Weighted clusters for the spin-1 Heisenberg model with single-ion anisotropy on the boracite net, Δ = 1, D = −0.5

Spins 1 sit on the infinite boracite net (four- and three-coordinated sites). Its 3D cell has seven sites (A1 to A3, B1 to B4), and B4(1,0,0) is B4 shifted by (1,0,0) cells. Each cell's twelve bonds are equivalent, with J = 1: A1–B1, A1–B2, A1–B3, A1–B4(1,0,0), A2–B1, A2–B2(−1,−1,0), A2–B3(0,−1,0), A2–B4, A3–B1(0,0,1), A3–B2(−1,0,1), A3–B3, A3–B4.
H = Σ J (SˣᵢSˣⱼ + SʸᵢSʸⱼ + Δ SᶻᵢSᶻⱼ) + D Σ (Sᶻᵢ)² counts each bond once, with Δ = 1, D = −0.5 and ħ = 1. Bound the ground-state energy per site, e.

Bounds are rounded outwards (lower ones down, upper ones up). Unless stated otherwise, gaps and percentages come from the printed numbers.

Let t be the mean of ⟨SˣSˣ + SʸSʸ⟩ over the bonds, z that of ⟨SᶻSᶻ⟩ over the bonds and q(A), q(B) those of ⟨(Sᶻ)²⟩ over each letter's sites. Then e = (12/7)t + (12/7)z − (3/14)q(A) − (2/7)q(B). One bond splits by its total Sᶻ, with levels −2, 1, −1, −1, 1, 1. (Sᶻ)² is 0 or 1. Term by term, e ≥ −(12/7) × 2 − 0.5 > −3.9286.

Any state bounds e from above. These repeat a unit along the given cell vectors, perhaps with commuting or disjoint gates on top, so that interval arithmetic can evaluate them on the infinite lattice.
optimized unit | repeated by | e ≤
seven unentangled spins | (1,0,0) (0,1,0) (0,0,1) | −2.2142
two 7-site clusters | (1,1,0) (1,0,1) (0,1,1) | −2.3597
two 7-site clusters joined by two 3-site and four 2-site gates | (1,0,0) (0,1,1) (0,1,−1) | −2.4459

For Anderson's cluster bound, spread one cell's total couplings, 12 for t, 12 for z, −1.5 for q(A) and −2 for q(B), over the matching terms in a cluster, to make an operator W. Averaged over its symmetry copies, ⟨W⟩ = 7e in the ground state, so e ≥ λ/7 for its lowest eigenvalue λ. The weights can be tuned, and other terms added with weights that cancel over equivalent places, since neither changes that average. These are five of 22 clusters tried with tuned weights, each the best trade-off of bound and simplicity in its size range, except IV, picked as a weaker contrast:
I, B1 with its three neighbours: B1, A1, A2, A3(0,0,−1)
II, A1 with its four neighbours: A1, B1, B2, B3, B4(1,0,0)
III, A1 with its four neighbours and two further sites: A1, B1, B3, B2, B4(1,0,0), A2, A3(0,0,−1)
IV, B1 with its three neighbours and three further sites: B1, A1, A2, A3(0,0,−1), B3, B4, B2(−1,0,0)
V, A1 with its four neighbours and four further sites: A1, B1, B3, B2, B4(1,0,0), A2, A3(0,0,−1), A3, A2(0,1,0)

The table has certified lower bounds on e, with the number of free weights in brackets. The gap is from a row's best bound to the best trial state's energy, relative to 2.1126, that state's depth below the infinite-temperature energy −1/3.
cluster | sites | bonds | equal weights | tuned weights | added pair terms | added three-site terms | gap | seconds
I | 4 | 3 | −2.7049 | none free | none free | none free | 12% | 0.1
II | 5 | 4 | −2.5898 | none free | none free | none free | 6.8% | 0.2
III | 7 | 6 | −2.6361 | −2.5436 (9) | −2.5377 (21) | −2.5368 (58) | 4.3% | 11
IV | 7 | 6 | −2.8089 | −2.6425 (3) | −2.6375 (7) | −2.6347 (21) | 8.9% | 1
V | 9 | 8 | −2.6456 | −2.5250 (6) | −2.5119 (17) | not run | 3.1% | 8
On V, tuned weights close 60% of the gap from −2.6456 and added pair terms 6.6%. The 5 sites of II beat the 7 of IV by 0.0449.

Number the sites of V from 1 to 9. Each row's terms share its weight evenly.
for | terms | equal weight | mean in a ground state of that W | tuned weight
t | 1–2, 1–3 | 3 | −0.380 | 4.8
t | 1–4, 1–5 | 3 | −0.542 | 4.4
t | 2–6, 2–7, 3–8, 3–9 | 6 | −0.633 | 2.8
z | 1–2, 1–3 | 3 | −0.638 | 7.5
z | 1–4, 1–5 | 3 | −0.788 | 3.9
z | 2–6, 2–7, 3–8, 3–9 | 6 | −0.772 | 0.6
q(A) | 1 | −0.3 | 0.830 | −1
q(A) | 6, 7, 8, 9 | −1.2 | 0.892 | −0.5
q(B) | 2, 3 | −1 | 0.815 | −2.2
q(B) | 4, 5 | −1 | 0.912 | 0.2
Equal weights let t be −0.633 on 2–6 but −0.380 on the equivalent 1–2. Tuning gives these two terms the weights 0.70 and 2.4, and both means become −0.507 in a mixture of the tuned W's lowest states. For total Sᶻ = 0, 1, 2, 3, 4, W's lowest levels are −17.6677, −17.6783, −17.4434, −17.2590, −17.0110, and no other sector goes below the least of them. With these rounded weights, interval Cholesky factorization proves W ≥ −17.6783, so e ≥ −2.5255. The table's −2.5250 comes from a separate certificate, with the weights tuned to seven decimals.

That optimum still tells apart operators that the lattice makes equivalent. Added terms equalize the sets (a), (b) and (c) in turn, each the best of up to four tried, using four of the eleven further free weights.
set | added terms | mean just before its turn | weight
(a) | SˣSˣ + SʸSʸ on 1–6, 1–7, 1–8, 1–9 | 0.286 | −0.57
(a) | SˣSˣ + SʸSʸ on 6–7, 8–9 | 0.357 | 0.57
(a) | SˣSˣ + SʸSʸ on 6–8, 7–9 | 0.323 | 0
(b) | Sᶻ₂Sᶻ₃ | 0.694 | −1.68
(b) | Sᶻ₄Sᶻ₅ | 0.719 | 1.68
(c) | SˣSˣ + SʸSʸ on 2–3 | 0.249 | −0.92
(c) | SˣSˣ + SʸSʸ on 4–5 | 0.304 | 0.92
The ten earlier weights are now 4.95, 3.79, 3.26, 6, 6.04, −0.04, −1, −0.5, −2.66, 0.66. With this rounding, W ≥ −17.5972, so e ≥ −2.5139, a gain of 0.0116. With unrounded weights, the three steps bring 30%, 21% and 49% of the gain. The table's −2.5119 comes from a separate certificate, with all 17 free weights tuned to seven decimals.

The best lower bound is the table's entry for V with added pair terms, whose certificate isn't printed. So −2.5119 ≤ e ≤ −2.4459, which is 0.2317 to 0.2977 below the unentangled state's −2.2142.
uncertified mean | optimum of cluster V | best trial state | difference × coefficient in e
t | −0.4968 | −0.2776 | 0.3758
z | −0.7214 | −0.8772 | −0.2671
q(A) | 0.8363 | 0.9225 | −0.0185
q(B) | 0.8553 | 0.9404 | −0.0243
The last column adds up to 0.0659, which differs from cluster V's gap of 0.0660 owing to rounding.

Retuning cluster III, without added terms, at other values of D gives these bounds, beside its uncertified means:
D | e ≥ | t | z | q(A) | q(B)
−1.1 | −3.0734 | −0.38 | −0.83 | 0.89 | 0.92
−0.9 | −2.8930 | −0.42 | −0.80 | 0.87 | 0.91
−0.7 | −2.7161 | −0.46 | −0.77 | 0.85 | 0.89
−0.3 | −2.3767 | −0.58 | −0.67 | 0.79 | 0.84
−0.1 | −2.2177 | −0.67 | −0.58 | 0.74 | 0.79
0.3 | −1.9788 | −1.03 | −0.22 | 0.57 | 0.50
Used as a trial state at another D, the original ground state has energy e + ((3/7)q(A) + (4/7)q(B))(D + 0.5), which can't be below that row's bound. Since e ≤ −2.4459, D = 0.3 gives (3/7)q(A) + (4/7)q(B) ≥ (−1.9788 + 2.4459)/0.8 ≥ 0.583.